Casimir bounds for Fe₁₂ as a cubane inside an eight-membered ring

All 12 sites are Fe³⁺ (s = 5/2). H = Σ J Sᵢ·Sⱼ over 26 bonds (model values, cm⁻¹):
J = 60 on 1–5, 2–7, 3–9, 4–11
J = 30 on 5–6, 5–12, 6–7, 7–8, 8–9, 9–10, 10–11, 11–12
J = 10 on 1–2, 1–3, 1–4, 1–6, 1–12, 2–3, 2–4, 2–6, 2–8, 3–4, 3–8, 3–10, 4–10, 4–12
Bound E₀, the lowest of its 2.2×10⁹ energies, by splitting H into solvable pieces.

Bounds, including those in the coupled state's steps, are rounded outwards (lower ones down, upper ones up). Gaps, the slack and its shares come from the printed numbers.

If H is a sum of pieces, E₀ is at least the sum of their lowest eigenvalues. S(A) sums the spins on the sites A, so S(A)² = Σ s(s+1) + 2Σ Sᵢ·Sⱼ. Two such spins of sizes a and b, coupled to c (written a ⊗ b → c), have S(A)·S(B) = [c(c+1) − a(a+1) − b(b+1)]/2. Images are under the 8 symmetries generated by (2 4)(6 12)(7 11)(8 10) and (1 2)(3 4)(5 7)(8 12)(9 11).

Minimizing each bond, E₀ ≥ −14×10×(5/2)×(5/2 + 1) − 4×60×(5/2)×(5/2 + 1) − 8×30×(5/2)×(5/2 + 1) = −5425. That would need S₁·S(2…6,12) = −6×8.75 = −52.5, below its minimum −40.

A star is a site with some of its neighbours. A linear program shares the couplings among stars:
  5 S₁·S(2,3,4,5) ≥ −5×(5/2)×(10 + 1) = −137.5; likewise S₂·S(1,3,4,7), S₃·S(1,2,4,9) and S₄·S(1,2,3,11)
  30 S₅·S(1,6,12) ≥ −30×(5/2)×(15/2 + 1) = −637.5; likewise S₇·S(2,6,8), S₉·S(3,8,10) and S₁₁·S(4,10,12)
  10 S₁·S(5,6) ≥ −10×(5/2)×(5 + 1) = −150 [8 images]
  5 S₁·S₅ ≥ −5×(5/2)×(5/2 + 1) = −43.75; likewise S₂·S₇, S₃·S₉ and S₄·S₁₁
Pairs in several pieces get their full J: 2×5 = 10 on 1–2, 1–3; 30 + 2×10 + 2×5 = 60 on 1–5 (and pairs equivalent by symmetry). So E₀ ≥ −4×137.5 − 4×637.5 − 8×150 − 4×43.75 = −4475. No weights do better: ⟨Sᵢ·Sⱼ⟩ = −6.25 on 1–2, 1–3, 1–6, 5–6; −8.75 on 1–5 (and images) obeys all such inequalities at this energy. But it makes S(1,2,3,4)² = 35 + 2×(−6×6.25) = −40, below its minimum 0.

Adding triangles and tetrahedra:
  5 S(1,2,3,4)² ≥ 0
  5 S(1,5,6)² ≥ 5×(1/2)×(3/2) = 3.75 [8 images]
  20 S₅·S(1,6) ≥ −20×(5/2)×(5 + 1) = −300 [8 images]
Pairs in several pieces get their full J: 2×20 + 2×10 = 60 on 1–5; 20 + 10 = 30 on 5–6 (and pairs equivalent by symmetry). Subtract the squares' s(s+1) terms, 140×8.75 = 1225. So E₀ ≥ 8×3.75 − 8×300 − 1225 = −3595. Bicliques such as S(1,2)·S(3,4,6) gain nothing.

S(A)², S(B)² and S(A)·S(B) commute, so mixed pieces are solvable too, bonded or not:
  −0.6 S(6,8)·S(1,2,3,10) + 0.2 S(6,8)² + 0.3 S(1,2,3,10)² is least at 5 ⊗ 5 → 10: −0.6×25 + 0.2×30 + 0.3×30 = 0 [8 images]
  −1.2 S(6,10)·S(1,2,3,4) + 1.6 S(1,2,3,4)² is least at 5 ⊗ 1 → 6: −1.2×5 + 1.6×2 = −2.8 [2 images]
  −3.4 S₆·S(1,2,8,12) + 0.6 S(1,2,8,12)² is least at 5/2 ⊗ 7 → 19/2: −3.4×17.5 + 0.6×56 = −25.9 [4 images]
  4.8 S(1,5)·S(6,12) + 13.9 S(1,5)² is least at 1 ⊗ 5 → 4: 4.8×(−6) + 13.9×2 = −1 [4 images]
  18.8 S₅·S(1,6,12) + 3.6 S(1,6,12)² is least at 5/2 ⊗ 13/2 → 4: 18.8×(−18.75) + 3.6×48.75 = −177 [4 images]
  0.6 S₁·S(3,5) ≥ −0.6×(5/2)×(5 + 1) = −9; likewise S₂·S(4,7), S₃·S(1,9) and S₄·S(2,11)
  6.4 S₅·S(1,6) + 1.6 S(1,6)² is least at 5/2 ⊗ 5 → 5/2: 6.4×(−15) + 1.6×30 = −48 [8 images]
Pairs in several pieces get their full J: 2×3.2 + 1.2 + 4×0.6 = 10 on 1–2; 2×3.2 + 6×0.6 = 10 on 1–3; 27.8 + 18.8 + 2×6.4 + 0.6 = 60 on 1–5; 7.2 + 4.8 + 3.2 + 1.2 + 0.6 − 4×0.6 − 1.2 − 3.4 = 10 on 1–6; 1.2 + 2×0.6 − 2×0.6 − 1.2 = 0 on 1–8; 18.8 + 6.4 + 4.8 = 30 on 5–6; 7.2 + 2×0.4 − 2×0.6 − 2×3.4 = 0 on 6–8; 2×1.2 − 4×0.6 = 0 on 6–10 (and pairs equivalent by symmetry). Subtract the squares' s(s+1) terms, 215.2×8.75 = 1883. So E₀ ≥ −2×2.8 − 4×25.9 − 4×1 − 4×177 − 4×9 − 8×48 − 1883 = −3124.2.

Any state's mean energy bounds E₀ from above. A collinear state with 3, 4, 5, 7, 10 down frustrates 1–2, 1–6, 1–12, 2–6, 2–8, 3–4, 3–10, 4–10, 8–9, 11–12 and gives −4×375 − 6×187.5 − 6×62.5 + 8×62.5 + 2×187.5 = −2125. In a coupled state Sᵢ acts as gᵢS(A) (projection theorem), with g = 1 at first. Joining A to B adds the energy K times the product S(A)·S(B), where K = Σ J gᵢgⱼ over the bonds between them:
  Align S(2,6,8) to 15/2: g = 1/3, inner bonds 2×10×6.25 = 125.
  Align S(4,10) to 5: g = 1/2, inner bonds 10×6.25 = 62.5.
  S₃ with S₉, 5/2 ⊗ 5/2 → 0: product (0 − 8.75 − 8.75)/2 = −8.75, K = 60, energy −525.
  S(2,6,8) with S₇, 15/2 ⊗ 5/2 → 5: product (30 − 63.75 − 8.75)/2 = −21.25, K = 60×(1/3) + 2×30×(1/3) = 40, energy −850; g scales by (63.75 − 21.25)/30 = 17/12 and −5/12.
  S(2,6,7,8) with S₁₁, 5 ⊗ 5/2 → 15/2: product (63.75 − 30 − 8.75)/2 = 12.5, K = 0, energy 0; g scales by (30 + 12.5)/63.75 = 2/3 and 1/3.
  S(2,6,7,8,11) with S(4,10), 15/2 ⊗ 5 → 5/2: product (8.75 − 63.75 − 30)/2 = −42.5, K = 10×(17/54)×(1/2) + 60×(1/3)×(1/2) + 30×(1/3)×(1/2) = 895/54, energy < −704.39; g scales by (63.75 − 42.5)/8.75 = 17/7 and −10/7.
  S(2,4,6,7,8,10,11) with S₁₂, 5/2 ⊗ 5/2 → 1: product (2 − 8.75 − 8.75)/2 = −7.75, K = 10×(−5/7) + 30×(17/21) = 120/7, energy −930/7; g scales by 1/2 and 1/2.
  S₁ with S(2,4,6,7,8,10,11,12), 5/2 ⊗ 1 → 7/2: product (15.75 − 8.75 − 2)/2 = 2.5, K = 2×10×(289/756) + 10×(−5/14) + 10×(1/2) = 245/27, energy 1225/54; g scales by (8.75 + 2.5)/15.75 = 5/7 and 2/7.
  S(1,2,4,6,7,8,10,11,12) with S₅, 7/2 ⊗ 5/2 → 1: product (2 − 15.75 − 8.75)/2 = −11.25, K = 60×(5/7) + 30×(289/2646) + 30×(1/7) = 22235/441, energy < −567.21.
So E₀ ≤ 125 + 62.5 − 525 − 850 − 704.39 − 930/7 + 1225/54 − 567.21 < −2569.2, with S = 1 carried by S(1,2,4…8,10,11,12).

method | certified E₀ | relative gap to −2871.1
26 bonds | ≥ −5425.0 | 89%
+ 288 stars | ≥ −4475.0 | 56%
+ 17 triangles and tetrahedra | ≥ −3595.0 | 25%
+ 27 bicliques | ≥ −3595.0 | 25%
34 pieces as above | ≥ −3124.2 | 8.8%
best mixed pieces found on pairs, ≤ 6 connected sites, stars or bicliques (0.2 s) | ≥ −3119.1 | 8.6%
SDP, ⟨O†O⟩ ≥ 0 for O linear in the spins (13 moments, <0.1 s) | ≥ −3374.6 | 18%
SDP, O quadratic (330 moments, 0.3 s) | ≥ −2914.2 | 1.5%
collinear | ≤ −2125.0 | 26%
coupled | ≤ −2569.2 | 11%
matrix-product state (80 multiplets kept, S = 6, 7 s) | ≤ −2871.1 | 0

Uncertified ⟨Sᵢ·Sⱼ⟩, averaged over images, in the matrix-product state (coupled state in brackets): 0.46 (0.02) on 1–2, −4.94 (−3.34) on 1–3, −7.27 (−7.74) on 1–5, 3.50 (3.31) on 1–6, −5.52 (−3.79) on 5–6. The last split's slack, −2871.1 + 3124.2 = 253.1, divides among its pieces by how far their means in that state (from unrounded correlations) exceed their minima:
piece | mean | minimum | share with images
4.8 S(1,5)·S(6,12) + 13.9 S(1,5)² | 21.6 | −1 | 36%
18.8 S₅·S(1,6,12) + 3.6 S(1,6,12)² | −162.8 | −177 | 22%
6.4 S₅·S(1,6) + 1.6 S(1,6)² | −42.7 | −48 | 17%
−1.2 S(6,10)·S(1,2,3,4) + 1.6 S(1,2,3,4)² | 12.3 | −2.8 | 12%
−0.6 S(6,8)·S(1,2,3,10) + 0.2 S(6,8)² + 0.3 S(1,2,3,10)² | 1.8 | 0 | 6%
−3.4 S₆·S(1,2,8,12) + 0.6 S(1,2,8,12)² | −23.0 | −25.9 | 5%
0.6 S₁·S(3,5) | −7.3 | −9 | 3%
Rounding makes the shares total 101%.